Testing the pair occupations of five fermion modes

Let pᵢ = ⟨nᵢ⟩ and pᵢⱼ = ⟨nᵢnⱼ⟩, in percent. Does any state, with any mixture of particle numbers, have these values?
  (a) p₁ = 50, p₂ = 55, p₃ = 60, p₄ = 40, p₅ = 30, p₁₂ = 25, p₁₃ = 30, p₁₄ = 10, p₁₅ = 5, p₂₃ = 35, p₂₄ = 25, p₂₅ = 25, p₃₄ = 20, p₃₅ = 5, p₄₅ = 10
  (b) p₁ = 30, p₂ = 50, p₃ = 55, p₄ = 15, p₅ = 40, p₁₂ = 0, p₁₃ = 15, p₁₄ = 0, p₁₅ = 15, p₂₃ = 20, p₂₄ = 15, p₂₅ = 25, p₃₄ = 15, p₃₅ = 35, p₄₅ = 15
  (c) p₁ = 25, p₂ = 45, p₃ = 35, p₄ = 35, p₅ = 30, p₁₂ = 5, p₁₃ = 5, p₁₄ = 5, p₁₅ = 5, p₂₃ = 5, p₂₄ = 10, p₂₅ = 5, p₃₄ = 10, p₃₅ = 10, p₄₅ = 5
  (d) p₁ = 44, p₂ = 26, p₃ = 42, p₄ = 52, p₅ = 52, p₁₂ = 22, p₁₃ = 14, p₁₄ = 20, p₁₅ = 28, p₂₃ = 4, p₂₄ = 22, p₂₅ = 6, p₃₄ = 28, p₃₅ = 22, p₄₅ = 30

(a) A two-body density matrix must obey the N-representability conditions D, G and Q. Their diagonal parts say that a pair's four outcomes have nonnegative probabilities, pᵢⱼ, pᵢ − pᵢⱼ, pⱼ − pᵢⱼ and 100 − pᵢ − pⱼ + pᵢⱼ:
modes | both | first only | second only | neither
1 2 | 25 | 25 | 30 | 20
1 3 | 30 | 20 | 30 | 20
1 4 | 10 | 40 | 30 | 20
1 5 | 5 | 45 | 25 | 25
2 3 | 35 | 20 | 25 | 20
2 4 | 25 | 30 | 15 | 30
2 5 | 25 | 30 | 5 | 40
3 4 | 20 | 40 | 20 | 20
3 5 | 5 | 55 | 25 | 15
4 5 | 10 | 30 | 20 | 40
For three modes, the unknown ⟨nᵢnⱼnₖ⟩ cancels between opposite outcomes. All three agree with probability 100 − pᵢ − pⱼ − pₖ + pᵢⱼ + pᵢₖ + pⱼₖ (the T1 condition), and i alone differs with pᵢ − pᵢⱼ − pᵢₖ + pⱼₖ (T2):
modes | agree | each alone differs
1 2 3 | 25 | 30, 25, 20
1 2 4 | 15 | 40, 15, 30
1 2 5 | 20 | 45, 10, 25
1 3 4 | 10 | 30, 20, 40
1 3 5 | 0 | 20, 30, 50
1 4 5 | 5 | 45, 25, 25
2 3 4 | 25 | 15, 30, 30
2 3 5 | 20 | 0, 45, 35
2 4 5 | 35 | 15, 30, 20
3 4 5 | 5 | 45, 15, 35

All pass. But X = n₁ − n₂ + n₃ + n₄ + 2n₅ − 1 is a whole number, so X(X − 1)/2 ≥ 0. As n² = n, its mean in percent would be
  100 − p₁ + 2p₂ − p₃ − p₄ − p₅ − p₁₂ + p₁₃ + p₁₄ + 2p₁₅ − p₂₃ − p₂₄ − 2p₂₅ + p₃₄ + 2p₃₅ + 2p₄₅ = 100 − 50 + 110 − 60 − 40 − 30 − 25 + 30 + 10 + 10 − 35 − 25 − 50 + 20 + 10 + 20 = −5,
so no state has these values.

(b) For pairs:
modes | both | first only | second only | neither
1 2 | 0 | 30 | 50 | 20
1 3 | 15 | 15 | 40 | 30
1 4 | 0 | 30 | 15 | 55
1 5 | 15 | 15 | 25 | 45
2 3 | 20 | 30 | 35 | 15
2 4 | 15 | 35 | 0 | 50
2 5 | 25 | 25 | 15 | 35
3 4 | 15 | 40 | 0 | 45
3 5 | 35 | 20 | 5 | 40
4 5 | 15 | 0 | 25 | 60
For triples:
modes | agree | each alone differs
1 2 3 | 0 | 35, 45, 20
1 2 4 | 20 | 45, 35, 0
1 2 5 | 20 | 40, 40, 0
1 3 4 | 30 | 30, 25, 15
1 3 5 | 40 | 35, 20, 5
1 4 5 | 45 | 30, 15, 10
2 3 4 | 30 | 30, 35, 5
2 3 5 | 35 | 40, 25, 0
2 4 5 | 50 | 25, 10, 15
3 4 5 | 55 | 20, 20, 5

All pass, and a mixture of occupations has these values: 20% 00100, 25% 01000, 5% 01001, 5% 01101, 15% 01111, 15% 10000, 15% 10101.

(c) For pairs:
modes | both | first only | second only | neither
1 2 | 5 | 20 | 40 | 35
1 3 | 5 | 20 | 30 | 45
1 4 | 5 | 20 | 30 | 45
1 5 | 5 | 20 | 25 | 50
2 3 | 5 | 40 | 30 | 25
2 4 | 10 | 35 | 25 | 30
2 5 | 5 | 40 | 25 | 30
3 4 | 10 | 25 | 25 | 40
3 5 | 10 | 25 | 20 | 45
4 5 | 5 | 30 | 25 | 40
For triples:
modes | agree | each alone differs
1 2 3 | 10 | 20, 40, 30
1 2 4 | 15 | 25, 35, 25
1 2 5 | 15 | 20, 40, 25
1 3 4 | 25 | 25, 25, 25
1 3 5 | 30 | 25, 25, 20
1 4 5 | 25 | 20, 30, 25
2 3 4 | 10 | 40, 30, 20
2 3 5 | 10 | 45, 25, 20
2 4 5 | 10 | 35, 25, 30
3 4 5 | 25 | 20, 30, 25

All pass. But X = n₁ + n₂ + n₃ + n₄ + n₅ − 1 is a whole number, so X(X − 1)/2 ≥ 0. Its mean in percent would be
  100 − p₁ − p₂ − p₃ − p₄ − p₅ + p₁₂ + p₁₃ + p₁₄ + p₁₅ + p₂₃ + p₂₄ + p₂₅ + p₃₄ + p₃₅ + p₄₅ = 100 − 25 − 45 − 35 − 35 − 30 + 5 + 5 + 5 + 5 + 5 + 10 + 5 + 10 + 10 + 5 = −5,
so no state has these values.

(d) For pairs:
modes | both | first only | second only | neither
1 2 | 22 | 22 | 4 | 52
1 3 | 14 | 30 | 28 | 28
1 4 | 20 | 24 | 32 | 24
1 5 | 28 | 16 | 24 | 32
2 3 | 4 | 22 | 38 | 36
2 4 | 22 | 4 | 30 | 44
2 5 | 6 | 20 | 46 | 28
3 4 | 28 | 14 | 24 | 34
3 5 | 22 | 20 | 30 | 28
4 5 | 30 | 22 | 22 | 26
For triples:
modes | agree | each alone differs
1 2 3 | 28 | 12, 14, 46
1 2 4 | 42 | 24, 2, 32
1 2 5 | 34 | 0, 26, 40
1 3 4 | 24 | 38, 20, 18
1 3 5 | 26 | 24, 34, 16
1 4 5 | 30 | 26, 30, 14
2 3 4 | 34 | 28, 32, 6
2 3 5 | 12 | 38, 22, 28
2 4 5 | 28 | 28, 6, 38
3 4 5 | 34 | 22, 16, 28

All pass. But X = −n₁ + 2n₂ + n₃ − n₄ + n₅ is a whole number, so X(X − 1)/2 ≥ 0. Its mean in percent would be
  p₁ + p₂ + p₄ − 2p₁₂ − p₁₃ + p₁₄ − p₁₅ + 2p₂₃ − 2p₂₄ + 2p₂₅ − p₃₄ + p₃₅ − p₄₅ = 44 + 26 + 52 − 44 − 14 + 20 − 28 + 8 − 44 + 12 − 28 + 22 − 30 = −4,
so no state has these values.